A nuclear rotor with two frozen quasiparticles at spin 13: bounds from sums of squares

A rigid core with rotational constants a_k = 4, 1, 4 carries a fixed angular momentum j = (11/2, 0, 11/2). Its energy is Σ a_k (S_k − j_k)², less the constant 242. On the 27 states of S = 13, with [S_x, S_y] = iS_z,
H = 4 S_x² + S_y² + 4 S_z² − 44 S_x − 44 S_z.
Bound the lowest eigenvalue E.

Bounds are rounded outwards (lower ones down, upper ones up). Gaps and percentages come from the printed numbers, unless stated otherwise.

A coherent state along the unit vector n has ⟨S_x²⟩ = 162.5 n_x² + 6.5, so ⟨H⟩ = 650 n_x² + 162.5 n_y² + 650 n_z² − 572 n_x − 572 n_z + 58.5. At n = (√0.3383, 0.56, 0.59), E ≤ −114.55. At the unrounded minimum the curvatures of ⟨H⟩/S are 23.37 and 75.00, so harmonic fluctuations would lower its −114.573 by (√75.00 − √23.37)²/4, to −118.233 (uncertified). With m the projection on the unrounded best n, the states m = 12 and 11 lie 49.2 and 98.6 above m = 13, and |⟨13|H|11⟩| ≈ 18.6. Mixing m ≥ 11 gives E ≤ −118.031, m ≥ 9 gives E ≤ −118.843, m ≥ 5 gives E ≤ −119.700 and m ≥ −3 gives E ≤ −121.814.

Berezin–Lieb. H is an integral over coherent-state projectors, which resolve the identity, of a function found by S_x → 14 n_x and S_x² → 14·14.5 n_x² − 7. So E is at least that function's minimum on the sphere. The function is 812 n_x² + 203 n_y² + 812 n_z² − 616 n_x − 616 n_z − 63. Adding −203 (n² − 1) and completing squares, E ≥ −63 + 203 − 308²/609 − 308²/609 ≥ −171.55.

Real squares. Adding −1 times the Casimir S_x² + S_y² + S_z² = 182 gives H − 182 = 3 S_x² + 3 S_z² − 44 S_x − 44 S_z. Completing each square, E ≥ 182 − 22²/3 − 22²/3 ≥ −140.67. Equality would need the sharp values S_x ≈ 7.33 and S_z ≈ 7.33, against ΔS_x ΔS_y ≥ |⟨S_z⟩|/2 ≈ 3.665.

Complex squares are positive too, and bring in the commutators:
A = 3.014 S_x + 0.15 iS_y − 21.93, A†A = 9.084196 S_x² + 0.0225 S_y² − 132.19404 S_x − 0.4521 S_z + 480.9249,
B = 3.014 S_z − 0.14 iS_y − 21.925, B†B = 0.0196 S_y² + 9.084196 S_z² − 0.42196 S_x − 132.1639 S_z + 480.705625.
With −0.986 times the Casimir,
H − 179.452 = 3.014 S_x² + 0.014 S_y² + 3.014 S_z² − 44 S_x − 44 S_z = A†A/3.014 + B†B/3.014 + r S_y² − 21.93²/3.014 − 21.925²/3.014,
where r = 0.014 − 0.15²/3.014 − 0.14²/3.014 ≈ 3.2×10⁻⁵ > 0. So E ≥ 179.452 − 21.93²/3.014 − 21.925²/3.014 ≥ −139.61.

Diagonalization gives E ≤ −122.07022, which is about 7.50 below the best coherent state's −114.573. Gaps are shares of that 7.50. The ground state's unrounded moments give ⟨A†A/3.014⟩ ≈ 8.7, ⟨B†B/3.014⟩ ≈ 8.8 and ⟨r S_y²⟩ ≈ 0.0014. The harmonic estimate is too high by 51%. The best sums of squares of polynomials of degree d in the spin give these bounds, beside the (uncertified) moments of their dual solutions. Each row has its own certificate, which isn't printed, so d = 1 can beat the rounded squares above.
d | operators | E ≥ | gap | ⟨S_x²⟩ | ⟨S_y²⟩ | ⟨S_z²⟩ | ⟨S_x⟩ | ⟨S_z⟩ | time
1 | 4 | −139.59891 | 234% | 53.11 | 75.78 | 53.11 | 7.28 | 7.28 | 30 ms
2 | 9 | −122.42108 | 4.7% | 67.88 | 46.23 | 67.88 | 8.09 | 8.09 | 70 ms
3 | 16 | −122.07647 | 0.083% | 68.75 | 44.50 | 68.75 | 8.14 | 8.14 | 0.2 s
4 | 25 | −122.07023 | 0.00013% | 68.79 | 44.43 | 68.79 | 8.15 | 8.15 | 0.5 s
exact | – | −122.07023 | – | 68.79 | 44.43 | 68.79 | 8.15 | 8.15 | –

For other spins, with the linear terms multiplied by S/13, the energy, that scale and each method's gap are below. The row S = 13 uses the figures above, and the others unrounded ones.
S | E ≤ | scale | Berezin–Lieb | real squares | d = 1 | d = 2
3 | −1.56 | 1.95 | 704% | 186% | 154% | 0.028%
13/2 | −23.94 | 4.81 | 529% | 166% | 147% | 0.47%
13 | −122.07 | 7.50 | 660% | 248% | 234% | 4.7%
26 | −544.62 | 8.66 | 1173% | 509% | 495% | 25%
52 | −2314.42 | 13.6 | 1489% | 677% | 668% | 22%